Bounds on the charge gap of 2-pyrone in the Pariser–Parr–Pople model

The molecule is C₅H₄O₂, with the SMILES O=C1C=CC=CO1. Its seven heavy atoms, numbered in that order, have one π orbital each, and the seven bonds are 1–2–…–7 and 2–7. The Hamiltonian is H = −t Σ hᵢⱼ + Σ εᵢnᵢ + U Σ nᵢ↑nᵢ↓ + Σ Vᵢⱼ(nᵢ − zᵢ)(nⱼ − zⱼ), where hᵢⱼ = Σσ (c†ᵢσ cⱼσ + h.c.) hops along a bond. Here t = 2.4 eV and U = 11.26 eV. The site energy εᵢ is −4 eV on oxygen 1, −12 eV on oxygen 7, and 0 elsewhere. The core charge zᵢ is 2 on atom 7, and 1 elsewhere. The geometry is idealized as flat, with bonds of 1.4 Å, regular rings and radial bonds from the rings. The last sum has each pair of atoms once. At r Å apart, Vᵢⱼ is Ohno's form U/√(1 + (Ur/14.4)²) rounded to 0.01 eV, which at the shortest distances gives 7.59 eV at 1.40 Å, 5.25 eV at 2.425 Å and 4.68 eV at 2.80 Å.

E(N) is the lowest energy of this finite lattice model with N π electrons and any spin. We bound Δ = E(9) + E(7) − 2E(8), the model's ionization energy less its electron affinity.

Bounds are rounded outwards (lower ones down, upper ones up). Differences and percentages come from the printed numbers.

The Hückel levels are −12.9489, −5.2579, −3.8156, −1.9273, 0.9215, 2.6477 and 4.3805 eV, so eight free electrons close a shell below a gap of 2.8488 eV. Atom by atom, the frontier orbitals are (0.36, −0.31, −0.56, −0.14, 0.45, 0.50, −0.05) at −1.9273 eV and (0.23, −0.47, −0.24, 0.56, 0.03, −0.57, 0.19) at 0.9215 eV. The interaction alone is least for occupations such as 1211020, 1211120 and 2211120, with 7, 8 and 9 electrons.

energy | N = 7 | N = 8 | N = 9 | second difference
free electrons | −45.9721 | −47.8994 | −46.9779 | 2.8488
least interaction energy | −4.36 | −2.59 | 9.43 | 10.25
best determinant found (upper bounds) | −32.031 | −31.063 | −22.011 | 8.084
Lanczos vector (upper bounds) | −32.733 | −31.807 | −22.504 | 8.377

The Lanczos vectors have spins 1/2, 0 and 1/2. To prove Δ > 0, lower bounds on E(7) and E(9) must add up to more than 2×(−31.807) = −63.614 eV. For each N we minimize ⟨H⟩ over moments for which ⟨A†B⟩ is a positive semidefinite matrix and ⟨A†(Σnᵢ − N)⟩ = 0, and verify the dual solution in interval arithmetic. For N = 7 and 9 every multiplet has a member with total Sᶻ = ½, so that is fixed too. Rung 0 draws A and B from 1, cᵢσ, nᵢ, nᵢ↑nᵢ↓, cᵢ↑cᵢ↓ and the spins Sᵢ, and each later rung adds a family, all together with adjoints, spin-rotated images and i ↔ j.

rung | added | most moments | seconds | E(7) ≥ | E(8) ≥ | E(9) ≥ | Δ ≥ | Δ ≤
0 | – | 294 | 0.3 | −37.630 | −36.140 | −26.237 | −0.253 | 17.043
1 | nᵢ↓cᵢ↑ on the 7 atoms | 420 | 0.4 | −35.341 | −34.199 | −24.897 | 3.376 | 13.161
2 | c†c and cc on all 21 pairs (the D, Q and G conditions) | 2100 | 39 | −32.887 | −31.920 | −22.579 | 8.148 | 8.603
3 | Sᶻᵢcⱼ↑ + S⁻ᵢcⱼ↓ on the 7 bonds | 2392 | 45 | −32.886 | −31.919 | −22.579 | 8.149 | 8.601
4 | nᵢcⱼ↑ on the 7 bonds | 2940 | 67 | −32.879 | −31.910 | −22.577 | 8.158 | 8.583
5 | c†ⱼ↓cᵢ↑cᵢ↓ on the 7 bonds | 3680 | 80 | −32.864 | −31.898 | −22.571 | 8.179 | 8.559

Rung 1 is the first to prove Δ > 0. By the last, eight electrons are favoured over both 7 and 9 for every chemical potential between −31.807 + 32.864 = 1.057 and −22.571 + 31.807 = 9.236 eV. From rung 1 on, the interaction provably widens the free gap of 2.8488 eV. Rung 2 shows that the determinants' 8.084 eV is too low. The last brackets on the three energies are 0.131, 0.091 and 0.067 eV wide, which makes that on Δ 0.380 eV wide, or 4.5% of the trial states' |Δ|.

Rung 4 gives these bounds when it is told less about the sector.

rung 4 with | E(7) ≥ | E(8) ≥ | E(9) ≥ | Δ ≥ | Δ ≤
no condition on Sᶻ | −32.974 | −31.910 | −22.672 | 7.968 | 8.583
only ⟨Σnᵢ⟩ = N | −32.975 | −31.913 | −22.674 | 7.965 | 8.589

These are some of the last rung's uncertified moments, with the trial states' in brackets.

moment | N = 7 | N = 8 | N = 9
⟨n₁⟩ | 1.115 (1.116) | 1.598 (1.600) | 1.798 (1.801)
⟨n₂⟩ | 0.891 (0.889) | 0.771 (0.760) | 0.782 (0.774)
⟨n₃⟩ | 0.872 (0.872) | 1.002 (1.001) | 1.223 (1.228)
⟨n₄⟩ | 0.853 (0.852) | 0.946 (0.946) | 1.118 (1.119)
⟨n₅⟩ | 0.913 (0.913) | 1.035 (1.036) | 1.080 (1.075)
⟨n₆⟩ | 0.871 (0.865) | 1.010 (1.009) | 1.256 (1.253)
⟨n₇⟩ | 1.486 (1.492) | 1.638 (1.648) | 1.743 (1.748)
Σ⟨nᵢ↑nᵢ↓⟩ | 1.415 (1.460) | 2.153 (2.185) | 2.815 (2.841)